Effective mass along ∇x from the ground state's density, in a simple cubic lattice with space group Pm3̄m

In the infinite continuum, H = −∇² + (∇²√ρ)/√ρ has ground state √ρ, where

ρ = 1 + 0.15 C₁ + 0.08 C₂ − 0.2 C₃
C₁ = cos x + cos y + cos z
C₂ = cos(x + y) + cos(x − y) + cyclic
C₃ = cos 2x + cos 2y + cos 2z

For small k along ∇x the lowest band is φ|k|². Bound φ = m/m*, which is also a mean-field condensate's superfluid fraction at this density. “+ cyclic” adds the two images, under x → y → z → x, of all the terms before it in its sum.

Bounds are rounded outwards (lower ones down, upper ones up). Percentages come from the printed numbers.

For periodic u, the state √ρ exp(iκ(x + u)) has energy κ²J, where J = ⟨ρ|∇(x + u)|²⟩ is a mean over the cell. The best u is exact to order κ², so φ = min J. Subdividing the cell proves 0.08 ≤ ρ ≤ 1.68, so φ ≥ 0.08. By Cauchy–Schwarz, any conserved current also gives a lower bound. A uniform one gives φ ≥ 1/⟨1/ρ⟩ ≥ 0.84, and straight streamlines (Leggett) the mean of each line's harmonic mean, φ ≥ 0.94. At fixed x, ρ averages to 1 + 0.15 cos x − 0.2 cos 2x, so the best u(x) gives the harmonic mean of that, φ ≤ 0.964.

Any u has a residual r = ∇·ρ∇(x + u), and correcting it would lower J by exactly ⟨r (−∇·ρ∇)⁻¹ r⟩. Replacing ρ there by its extremes puts the minimum between J − R/0.08 and J − R/1.68, where R = ⟨r (−∇²)⁻¹ r⟩. These 13 waves are needed, with −∇²f = tf:

wave | t | mean square
f₁ = sin x | 1 | 1/2
f₂ = sin x cos y + sin x cos z | 2 | 1/2
f₃ = sin 2x | 4 | 1/2
f₄ = sin x cos y cos z | 3 | 1/8
f₅ = sin 2x cos y + sin 2x cos z | 5 | 1/2
f₆ = sin x cos 2y + sin x cos 2z | 5 | 1/2
f₇ = sin 2x cos y cos z | 6 | 1/8
f₈ = sin x cos 2y cos z + sin x cos y cos 2z | 6 | 1/4
f₉ = sin 2x cos 2y + sin 2x cos 2z | 8 | 1/2
f₁₀ = sin 3x | 9 | 1/2
f₁₁ = sin 3x cos y + sin 3x cos z | 10 | 1/2
f₁₂ = sin x cos 3y + sin x cos 3z | 10 | 1/2
f₁₃ = sin 4x | 16 | 1/2

∇x·∇C₁ = −f₁, ∇x·∇C₂ = −2 f₂ and ∇x·∇C₃ = −2 f₃. So u = 0 has r = −0.15 f₁ − 0.16 f₂ + 0.4 f₃ and R = 0.15²×(1/2)/1 + 0.16²×(1/2)/2 + 0.4²×(1/2)/4 ≈ 0.03765, giving 0.529 ≤ φ ≤ 0.978, which gains nothing from below. Next vary u in f₁, f₂ and f₃.

−∇·(C₁∇f₁) = f₂ + f₃
−∇·(C₂∇f₁) = 2 f₄ + 2 f₅
−∇·(C₃∇f₁) = (1/2) f₁ + f₆ + (3/2) f₁₀
−∇·(C₁∇f₂) = f₁ + 4 f₄ + (3/2) f₅ + (3/2) f₆
−∇·(C₂∇f₂) = f₂ + 2 f₃ + 6 f₇ + 3 f₈ + 2 f₉
−∇·(C₃∇f₂) = 2 f₈ + 2 f₁₁ + 2 f₁₂
−∇·(C₁∇f₃) = f₁ + 4 f₅ + 3 f₁₀
−∇·(C₂∇f₃) = 2 f₂ + 8 f₇ + 6 f₁₁
−∇·(C₃∇f₃) = 4 f₉ + 4 f₁₃

With coefficients c₁, c₂ and c₃, J = 1 + 0.15 c₁ + 0.16 c₂ − 0.4 c₃ + 0.45 c₁² + 0.15 c₁c₂ + 0.15 c₁c₃ + 1.04 c₂² + 0.16 c₂c₃ + 2 c₃². Near its minimum, u = −0.17 f₁ − 0.07 f₂ + 0.11 f₃ has J ≈ 0.9593 and
r = −0.003 f₁ − 0.0065 f₂ − 0.0033 f₃ + 0.0692 f₄ − 0.02305 f₅ − 0.01825 f₆ − 0.0368 f₇ − 0.0112 f₈ + 0.0992 f₉ − 0.1005 f₁₀ − 0.0808 f₁₁ − 0.028 f₁₂ + 0.088 f₁₃.
Then R ≈ 0.00212 (its largest parts being 29% from f₉, 26% from f₁₀ and 15% from f₁₁), so 0.932 ≤ φ ≤ 0.959. The best u has the symmetry of ∇x·∇ρ, and all such waves up to a cutoff give:

symmetrized waves in u | J ≤ | φ ≥ | φ ≤ | width/(1 − φ) | time
4 with t ≤ 4 | 0.960 | 0.934 | 0.958 | 55% | 0.9 ms
9 with t ≤ 8 | 0.959 | 0.941 | 0.958 | 39% | 0.8 ms
22 with t ≤ 14 | 0.9572 | 0.9516 | 0.9570 | 12% | 0.9 ms
49 with t ≤ 26 | 0.95664 | 0.95627 | 0.95663 | 0.83% | 10 ms
111 with t ≤ 49 | 0.956590 | 0.956545 | 0.956588 | 0.099% | 10 ms
246 with t ≤ 85 | 0.9565823 | 0.9565786 | 0.9565821 | 0.0081% | 12 ms
551 with t ≤ 149 | 0.95658156 | 0.95658132 | 0.95658155 | 0.00053% | 49 ms

So 1.04538917 ≤ m*/m ≤ 1.04538943. Second order in ρ − 1 gives 1 − 0.03765, which is provably too high, by about 13% of 1 − φ.

Changing the modulation gives:

ρ | second order | certified φ
1 + 0.075 C₁ + 0.04 C₂ − 0.1 C₃ | 0.9906 | [0.9901, 0.9902]
1 − 0.075 C₁ − 0.04 C₂ + 0.1 C₃ | 0.9906 | [0.9907, 0.9908]
1 + 0.08 C₂ − 0.2 C₃ | 0.9736 | [0.9709, 0.9710]
1 + 0.15 C₁ + 0.08 C₂ | 0.9824 | [0.9837, 0.9838]